Free energy of the spin-½ transverse-field Ising antiferromagnet on the honeycomb lattice at T = 2

The infinite honeycomb lattice has sites A and B in each cell (x,y). The bonds are A–B, A–B(−1,0), A–B(0,−1) and their translates, where a bare letter means cell 0. Each site has Pauli matrices X, Y, Z, and H is the sum of XᵢXⱼ over bonds and −(1/2) Zᵢ over sites. Bound f = −T ln tr e^(−H/T) per site.

Bounds are rounded outwards (lower ones down, upper ones up). Gaps and their scale Δ come from the printed numbers, and Δ is rounded up.

Cover the lattice with copies of a tile of N sites. The product of their Gibbs states gives Nf ≤ −T ln tr e^(−H_tile/T) + ⟨cut bonds⟩ (Gibbs–Bogoliubov). For a lower bound, put bonds related by H's symmetries in one class, and divide each coupling in the tile by the share of its class that the tiles keep. H is then the mean of that tiling's symmetric images, and as f is concave in H, Nf is at least the scaled tile's free energy.

The tile 1 = A, 2 = B has these levels.
even number of ↓: on ↑↑, ↓↓, [−1, 1; 1, 1] gives −√2, √2
odd number of ↓: on ↑↓, ↓↑, [0, 1; 1, 0] gives −1, 1
The trace is e^(0.7071) + e^(1/2) + e^(−1/2) + e^(−0.707) ≈ 4.776, and the cut bonds average zero, so f ≤ −1.5636. Scaling 1–2 by 3 makes the trace e^(1.581) + e^(3/2) + e^(−3/2) + e^(−1.58) ≈ 9.771, so f ≥ −2.2795.

The tile 1 = B(0,−1), 2 = A, 3 = B, 4 = A(0,1), repeated by (1,0) and (0,2), has these levels.
even number of ↓: the characteristic polynomial has the factor E⁴ − 12E² + 3, and the levels are −3.427, −√3, −1, −0.505, 0.505, 1, √3, 3.427
odd number of ↓: −3.332, −1.827, −1.095, −0.600, 0.600, 1.095, 1.827, 3.332
With them unrounded, the trace is e^(1.71) + e^(1.67) + e^(0.91) + e^(0.87) + e^(0.55) + … ≈ 25.62, so f ≤ −1.6216. Scaling 1–2, 2–3, 3–4 by 2 makes the trace e^(3.10) + e^(3.09) + e^(1.39) + e^(1.38) + e^(1.01) + … ≈ 63.96, so f ≥ −2.0792.

These are the bounds from the most compact tiles found, with times that leave out that search.
N | bonds kept | f ≥ | f ≤ | time
2 | 1 of 3 | −2.2795 | −1.5636 | 0.01 s
4 | 3 of 6 | −2.0792 | −1.6216 | <0.01 s
6 | 6 of 9 | −1.9675 | −1.6825 | 0.01 s
10 | 11 of 15 | −1.9248 | −1.7064 | 0.5 s

Now order the sites by y, then x, then letter. Give each a shield, a few earlier sites, and let h be its bonds to earlier sites plus its field. By strong subadditivity, f is at least the mean over sites of ⟨h⟩ − T[S(site and shield) − S(shield)]. Each term alone is at least −T ln λmax(R), where R is e^(−h/T) traced over the site.
A has the earlier neighbours B(−1,0), B(0,−1), and R has eigenvalues 2.063 (×2), 3.160 (×2). Its shield then grows by B(1,−1), B(2,−1), B(3,−1).
B has the earlier neighbour A, and R = 2.321. Its shield then grows by B(1,−1), B(−1,0), B(2,−1), B(3,−1).
So −ln(3.160 × 2.321) gives f ≥ −2.00. The Markov entropy decomposition instead minimizes that mean over density matrices that agree wherever their images under H's symmetries overlap, with shields grown to k sites. Its gap to the best tiling's f ≤ −1.7064 is given relative to Δ = 0.429, the most that the best lower bound lets f lie below −T ln 2.
k | unknown averages | f ≥ | gap/Δ | time
1 | 12 | −1.9449 | 56% | 0.09 s
2 | 22 | −1.8834 | 41% | 0.07 s
3 | 60 | −1.8419 | 32% | 0.1 s
4 | 392 | −1.8159 | 26% | 1 s
5 | 1695 | −1.8143 | 25% | 23 s

These are some uncertified averages in the density matrices that attain those bounds, with a dash where none of them holds the sites.
average | k = 1 | k = 2 | k = 5
⟨XX⟩ on A, B | −0.618 | −0.595 | −0.516
⟨Z⟩ on A | 0.169 | 0.171 | 0.186
⟨XX⟩ on B(−1,0), B(0,−1) | 0.972 | 0.594 | 0.325
⟨XX⟩ on A, B(1,−1) | – | −0.970 | −0.308

With translations as the only lattice symmetry, k = 3 gives −1.8439. For comparison, the high-temperature series −T ln 2 − (7/8)T⁻¹ + (49/192)T⁻³ is no bound. It is set beside the bounds on f here.
T | k = 3 ≥ | tiles ≤ | series
8 | −5.656 | −5.629 | −5.654
4 | −2.995 | −2.938 | −2.987
2 | −1.842 | −1.706 | −1.792
1 | −1.555 | −1.271 | −1.313
1/2 | −1.542 | −1.194 | −0.055